A wire network of eight cells at flux 1/10 per square

· · · 1 2 ·
· 3 1 1 2 4
5 5 6 7 · ·
8 · · · · ·

Equal digits mark the unit squares of one cell, and thin wires follow the cells' outlines. With f = 1/10 flux quanta per square, bound the lowest eigenvalue λ of (−i d/ds − a)², where a is the vector potential along a wire and junctions are Kirchhoff. In a superconductor, λ sets the Little–Parks shift of Tc.

Bounds are rounded outwards (lower ones down, upper ones up). Percentages come from the printed bounds.

From the picture's lower left corner, the junctions are at A(4, 4), B(2, 3), C(5, 3), D(1, 2), E(2, 2), F(3, 2), G(4, 2), H(5, 2), I(0, 1), J(1, 1), K(2, 1), L(3, 1). A ring of length P whose flux is δ from an integer costs at least (2πδ/P)². Share out each wire's kinetic energy among rings:

cells enclosed | wires | P | flux | level | share | share×level ≥
4 | CH CH′ | 4 | 1/10 | π²/400 | 1/3 | 0.0082
7 | FG FL GL | 4 | 1/10 | π²/400 | 1/3 | 0.0082
8 | IJ IJ′ | 4 | 1/10 | π²/400 | 1/2 | 0.0123
1, 2 | AB AC BE CH EF FG GH | 10 | 1/2 | π²/100 | 1/3 | 0.0328
2, 4 | AC AG CH′ GH | 8 | 3/10 | 9π²/1600 | 2/3 | 0.0370
3, 5 | BD BE DI EK IJ JK | 8 | 3/10 | 9π²/1600 | 1/3 | 0.0185
5, 8 | DE DI EK IJ′ JK | 8 | 3/10 | 9π²/1600 | 1/6 | 0.0092
1, 3, 7 | AB AG BD DE EF FL GL | 12 | 1/2 | π²/144 | 1/6 | 0.0114
1, 6, 7 | AB AG BE EK GL KL | 10 | 1/2 | π²/100 | 1/6 | 0.0164
5, 6, 7 | DE DI EF FG GL IJ JK KL | 10 | 2/5 | 4π²/625 | 1/6 | 0.0105
5, 6, 8 | DE DI EF FL IJ′ JK KL | 10 | 2/5 | 4π²/625 | 1/6 | 0.0105
3, 5, 6, 8 | BD BE DI EF FL IJ′ JK KL | 12 | 1/2 | π²/144 | 1/6 | 0.0114

No wire's shares may exceed 1 in all, and each wire collects share×level from every ring through it. The phase θ is for later.

wire | cells beside it | ℓ | θ = 2πf∫x dy | share used | cost per probability
AB | 1 | 3 | −3π/5 | 2/3 | 0.0328 + 0.0114 + 0.0164 = 0.0606
AC | 2 | 2 | −π | 1 | 0.0328 + 0.0370 = 0.0698
AG | 1, 2 | 2 | −8π/5 | 1 | 0.0370 + 0.0114 + 0.0164 = 0.0648
BD | 3 | 2 | −π/5 | 2/3 | 0.0185 + 0.0114 + 0.0114 = 0.0413
BE | 1, 3 | 1 | −2π/5 | 1 | 0.0328 + 0.0185 + 0.0164 + 0.0114 = 0.0791
CH | 2, 4 | 1 | −π | 2/3 | 0.0082 + 0.0328 = 0.0410
CH′ | 4 | 3 | −6π/5 | 1 | 0.0082 + 0.0370 = 0.0452
DE | 3, 5 | 1 | 0 | 2/3 | 0.0092 + 0.0114 + 0.0105 + 0.0105 = 0.0416
DI | 5 | 2 | 0 | 1 | 0.0185 + 0.0092 + 0.0105 + 0.0105 + 0.0114 = 0.0601
EF | 1, 6 | 1 | 0 | 1 | 0.0328 + 0.0114 + 0.0105 + 0.0105 + 0.0114 = 0.0766
EK | 5, 6 | 1 | −2π/5 | 2/3 | 0.0185 + 0.0092 + 0.0164 = 0.0441
FG | 1, 7 | 1 | 0 | 5/6 | 0.0082 + 0.0328 + 0.0105 = 0.0515
FL | 6, 7 | 1 | −3π/5 | 5/6 | 0.0082 + 0.0114 + 0.0105 + 0.0114 = 0.0415
GH | 2 | 1 | 0 | 1 | 0.0328 + 0.0370 = 0.0698
GL | 7 | 2 | −4π/5 | 5/6 | 0.0082 + 0.0114 + 0.0164 + 0.0105 = 0.0465
IJ | 5, 8 | 1 | 0 | 1 | 0.0123 + 0.0185 + 0.0105 = 0.0413
IJ′ | 8 | 3 | π/5 | 1 | 0.0123 + 0.0092 + 0.0105 + 0.0114 = 0.0434
JK | 5 | 1 | 0 | 1 | 0.0185 + 0.0092 + 0.0105 + 0.0105 + 0.0114 = 0.0601
KL | 6 | 1 | 0 | 2/3 | 0.0164 + 0.0105 + 0.0105 + 0.0114 = 0.0488

The cheapest wire bounds the whole, so λ ≥ 0.0410, set by CH. From above, London's trial state has constant modulus. If its phase winds (1, 0, 0, 0, 0, 0, 0, 0) times around the cells, its loop currents 2πj obey Kirchhoff's equations, with lengths as resistances and winding − flux as the source:

8j₁ − 2j₂ − j₃ − j₆ − j₇ = 1 − 3/10
−2j₁ + 6j₂ − j₄ = −1/5
−j₁ + 4j₃ − j₅ = −1/10
−j₂ + 4j₄ = −1/10
−j₃ + 6j₅ − j₆ − j₈ = −1/5
−j₁ − j₅ + 4j₆ − j₇ = −1/10
−j₁ − j₆ + 4j₇ = −1/10
−j₅ + 4j₈ = −1/10

Thus j ≈ (0.07884, −0.01171, −0.01663, −0.02793, −0.04535, −0.01915, −0.01008, −0.03634), and Σj×(right side) ≈ 0.07761. Times 4π², over the total length 30, this gives λ ≤ 0.1022. The windings (0, 0, 0, 0, 0, 0, 0, 0) give the next-lowest value, 0.1028.

Solving on each wire gives an exact count. The levels below k² number Σ⌊kℓ/π⌋ plus the negative pivots of the Hermitian matrix with diagonal Σ cot kℓ and off-diagonals −Σexp(iθ)/sin kℓ.

Here every kℓ is below π, so only the pivots count.

k | pivots, A to L | count
0.2893 | 3.91, 5.30, 4.81, 5.78, 7.49, 8.44, 7.25, 1.21, 4.81, 3.11, 3.80, 0.0038 | 0
0.2894 | 3.91, 5.30, 4.81, 5.78, 7.49, 8.44, 7.25, 1.21, 4.80, 3.10, 3.79, −0.0012 | 1

The count gives 0.083694 ≤ λ ≤ 0.083753. The rings reach 49% of that upper bound, and London's exceeds it by 22%.

The three methods at this and other fields:

flux f | rings' bound, best shares | λ | London's bound | windings
1/12 | 0.0326 | 0.0657 to 0.0658 | 0.0714 | (0, 0, 0, 0, 0, 0, 0, 0)
1/10 | 0.0435 | 0.083694 to 0.083753 | 0.103 | (1, 0, 0, 0, 0, 0, 0, 0)
1/6 | 0.0720 | 0.132 to 0.133 | 0.146 | (1, 0, 0, 0, 0, 0, 0, 0)
1/4 | 0.0685 | 0.165 to 0.166 | 0.191 | (1, 1, 0, 0, 1, 0, 0, 0)
1/3 | 0.0438 | 0.176 to 0.177 | 0.232 | (1, 1, 0, 0, 1, 0, 0, 0)
5/12 | 0.0483 | 0.192 to 0.193 | 0.327 | (1, 1, 0, 0, 1, 1, 0, 0)
1/2 | 0.115 | 0.206 to 0.207 | 0.406 | (2, 1, 0, 0, 1, 0, 1, 1)